Two strictly correlated electrons in a dot of 15 squares

In the continuous plane, the density ρ is constant on unit squares, listed with their lowest corners: A (1,0) 0.25, B (1,1) 0.2, C (2,1) 0.2, D (1,2) 0.15, E (2,2) 0.15, F (1,3) 0.1, G (2,3) 0.15, H (0,4) 0.1, J (1,4) 0.1, K (2,4) 0.1, L (3,4) 0.1, M (4,4) 0.15, P (0,5) 0.05, Q (1,5) 0.1, R (3,5) 0.1. Pairs at distance d repel with w = 1/d. V is the least mean repulsion of any plan, a joint distribution of the 2 positions with density ρ.

Bounds on V are rounded outwards (lower ones down, upper ones up). Gaps come from the printed numbers.

With ∫rρ = (4.3, 6.2) and ∫r²ρ ≈ 36.233, the mean d² of a pair is at most 2(36.233 − 56.93/2) ≈ 15.54, which would need a fixed centre of mass. As w is falling and convex in d², V ≥ 0.253.

A plan on cell centres becomes a continuous one, with the same distances, when all particles slide together across their cells. This one gives V ≤ 0.294:
probability | cells | d² | repulsion, rounded
0.05 | AF | 9 | 0.3333
0.15 | AG | 10 | 0.3162
0.05 | AK | 17 | 0.2425
0.05 | BK | 10 | 0.3162
0.1 | BL | 13 | 0.2774
0.05 | BR | 20 | 0.2236
0.1 | CH | 13 | 0.2774
0.1 | CJ | 10 | 0.3162
0.1 | DM | 13 | 0.2774
0.05 | DR | 13 | 0.2774
0.05 | EP | 13 | 0.2774
0.1 | EQ | 10 | 0.3162
0.05 | FM | 10 | 0.3162

For a lower bound, take any plan and round each coordinate up or down at random, independently and without bias, to a mesh of spacing h. That adds a variance of h²/6 on average, so if w″ ≤ κ the repulsion rises by at most κh²/6 for each pair and axis, or κh²/3 in all. Lowering 1/d to (3c² − d²)/(2c³) for d < c makes κ = 2/c³. Whatever the plan, each cell's weight goes equally to its corners, giving node occupations m. So for any potential u on the nodes, the rounded plan costs at least the mesh bound, Σmu + min(repulsion − Σu), minimized over all their configurations. For h = 1 and c = 3.5, with an optimal u rounded:
y = 0, x = 1, 2: m = 0.0625, 0.0625; u = 0.024, 0.031
y = 1, x = 1, 2, 3: m = 0.1125, 0.1625, 0.05; u = 0.078, 0.096, 0.078
y = 2, x = 1, 2, 3: m = 0.0875, 0.175, 0.0875; u = 0.119, 0.161, 0.131
y = 3, x = 1, 2, 3: m = 0.0625, 0.1375, 0.075; u = 0.149, 0.183, 0.17
y = 4, x = 0, 1, 2, 3, 4, 5: m = 0.025, 0.075, 0.1125, 0.0875, 0.0625, 0.0375; u = 0.079, 0.137, 0.156, 0.137, 0.095, 0.031
y = 5, x = 0, 1, 2, 3, 4, 5: m = 0.0375, 0.0875, 0.075, 0.075, 0.0875, 0.0375; u = 0.042, 0.083, 0.091, 0.083, 0.054, 0.012
y = 6, x = 0, 1, 2, 3, 4: m = 0.0125, 0.0375, 0.025, 0.025, 0.025; u = 0, 0.019, 0.026, 0.019, 0
Rounded down, Σmu is 0.2067 and the minimum is 0.0623, with particles at (1, 1) and (3, 4).

Finer meshes, with upper bounds from sliding plans across cells of side h (the best of which stands for V in gap/V), give
h | nodes | c | mesh bound | κh²/3, rounded up | V ≥ | V ≤ | gap/V | time
1 | 28 | 3.5 | 0.269 | 0.016 | 0.253 | 0.294 | 15% | 0.02 s
1/2 | 85 | 3.4 | 0.2759 | 0.0043 | 0.2716 | 0.2851 | 4.8% | 0.03 s
1/3 | 172 | 3.3 | 0.2780 | 0.0021 | 0.2759 | 0.2838 | 2.8% | 0.07 s
1/4 | 289 | 3.3 | 0.2783 | 0.0012 | 0.2771 | 0.2833 | 2.2% | 0.2 s
1/6 | 613 | 3.2 | 0.2798 | 0.0006 | 0.2792 | 0.2829 | 1.3% | 0.7 s
1/8 | 1057 | 3.2 | 0.2798 | 0.0004 | 0.2794 | 0.2827 | 1.2% | 2 s

Averages over the finest plan (uncertified):
one electron in | its partner's position | distance
A, around (1.5, 0.5) | (2.3, 3.7) | 3.4
B, around (1.5, 1.5) | (3.2, 4.7) | 3.7
C, around (2.5, 1.5) | (1.3, 4.7) | 3.5
D, around (1.5, 2.5) | (4.2, 4.8) | 3.7
E, around (2.5, 2.5) | (1.0, 5.3) | 3.5
F, around (1.5, 3.5) | (3.2, 2.0) | 3.4
G, around (2.5, 3.5) | (1.3, 0.7) | 3.3
H, around (0.5, 4.5) | (2.8, 2.2) | 3.3
J, around (1.5, 4.5) | (2.3, 1.2) | 3.5
K, around (2.5, 4.5) | (1.6, 1.0) | 3.6
L, around (3.5, 4.5) | (1.3, 1.6) | 3.7
M, around (4.5, 4.5) | (1.4, 2.8) | 3.6
P, around (0.5, 5.5) | (2.5, 2.6) | 3.5
Q, around (1.5, 5.5) | (2.2, 1.9) | 3.7
R, around (3.5, 5.5) | (1.8, 2.2) | 3.8